Bound states of a waveguide junction with four leads

· · ↑ · A →
· · B C D ·
← E F G H I
· J K · L M
← N · · O ·

The lettered columns are 3, 1, 3, 3 and 2 wide, and the rows, from the top, 1, 1, 1, 1 and 3 high. Each arrow continues its row or column to infinity. With hard walls, bound the eigenvalues λₙ of −∇² below the continuum.

Bounds are rounded outwards (lower ones down, upper ones up). Gaps and binding energies come from the printed numbers.

The leads are 1 and 3 wide, so the continuum's edge is π²/9 = 1.096623. Hersch's method gives each shared border its own number p, and adds p∫ψ² over that border to the energy on one side and −p∫ψ² on the other, which changes nothing in total. Each piece then separates into intervals with these Robin coefficients at their ends (∞ at walls), and λ₁ is at least the lowest piece's level. The table gives each interval's two coefficients and its ground state, with rounded constants and coordinates measured within the piece, and adds up the exact levels, each rounded down.

piece | x ends: ground state | y ends: ground state | level ≥
A | (∞, 2.99): sin(0.945x) | (−0.98, ∞): sin(0.244(1−y)) | 0.893 + 0.059 = 0.952
B | (∞, 0.89): sin(1.99x) | (−1.76, 2.99): sinh(1.73(1−y) + 0.66) | 3.964 − 2.996 = 0.968
C | (−0.89, −0.85): cosh(0.972(3−x) − 1.4) | (−0.27, ∞): sin(1.38(1−y)) | −0.945 + 1.896 = 0.951
D | (0.85, ∞): sin(0.796(3−x)) | (−0.3, 0.98): sin(0.560(1−y) + 0.52) | 0.634 + 0.313 = 0.947
E | (2.99, 0.42): sin(0.645x + 0.21) | (−0.81, ∞): sin(0.741(1−y)) | 0.416 + 0.548 = 0.964
F | (−0.42, 1.41): sin(0.546(1−x) + 0.37) | (−0.28, 1.76): sin(0.807(1−y) + 0.43) | 0.297 + 0.651 = 0.948
G | (−1.41, −1.33): cosh(1.43(3−x) − 1.7) | (∞, 0.27): sin(1.73y) | −2.033 + 2.978 = 0.945
H | (1.33, 1.21): sin(0.708x + 0.49) | (0.16, 0.3): cos(0.662y − 0.24) | 0.500 + 0.438 = 0.938
I | (−1.21, ∞): sinh(1.19(2−x)) | (−0.05, ∞): sin(1.54(1−y)) | −1.415 + 2.366 = 0.951
J | (∞, 1.6): sin(0.880x) | (−0.34, 0.81): sin(0.410(1−y) + 0.47) | 0.773 + 0.167 = 0.940
K | (−1.6, ∞): sinh(1.43(1−x)) | (∞, 0.28): sin(1.73y) | −2.031 + 2.996 = 0.965
L | (∞, 1.29): sin(0.853x) | (0.47, −0.16): cos(0.461y − 0.80) | 0.726 + 0.212 = 0.938
M | (−1.29, ∞): sinh(1.27(2−x)) | (∞, 0.05): sin(1.60y) | −1.624 + 2.566 = 0.942
N | (0.39, ∞): sin(0.694(3−x)) | (∞, 0.34): sin(0.678y) | 0.481 + 0.460 = 0.941
O | (∞, ∞): sin(πx/3) | (∞, −0.47): sinh(0.385y) | 1.096 − 0.149 = 0.947

The lead at N, with p = −0.39, has π²/9 − 0.39² ≥ 0.944 and the leads at A, B and E, with p = −2.99, have π² − 2.99² ≥ 0.929. So λ₁ ≥ 0.929.

Cutting off a lead 1.5 widths down with a Robin wall of coefficient κ leaves a tail that costs at least its threshold minus κ². So λₙ is at least the smaller of that and the cut region's n-th level, which finite elements bound by Lehmann–Goerisch. The same functions, with tails that decay at the rate κ, give upper bounds. Binding is the edge minus the upper bound.

n | widest lead's κ | lower | upper | binding/edge | gap/binding
1 | 0.2335 | 1.04204 | 1.04207 | 4.97% | 0.055%
2 | 0.2045 | 1.05472 | 1.05477 | 3.82% | 0.12%

Neumann cuts at the arrows' tails (Robin ones in narrower leads) leave level 3 at or above 1.752, so exactly two levels lie below the edge. The maps give the trial probabilities in percent (uncertified), with the sign of ψ, or ± where both signs matter.

n = 1, with 39% in the leads:
 ·  ·  · <1  ·
 · <1 <1 <1  ·
 2 <1 <1 <1 <1
10 <1  · <1 <1
49  ·  · <1  ·

n = 2, with under 1% in the leads:
  ·   ·   ·  +2   ·
  ·  <1  +1 +17   ·
 <1  <1  +1 +32  +1
 <1  <1   · +27  +1
 <1   ·   · +18   ·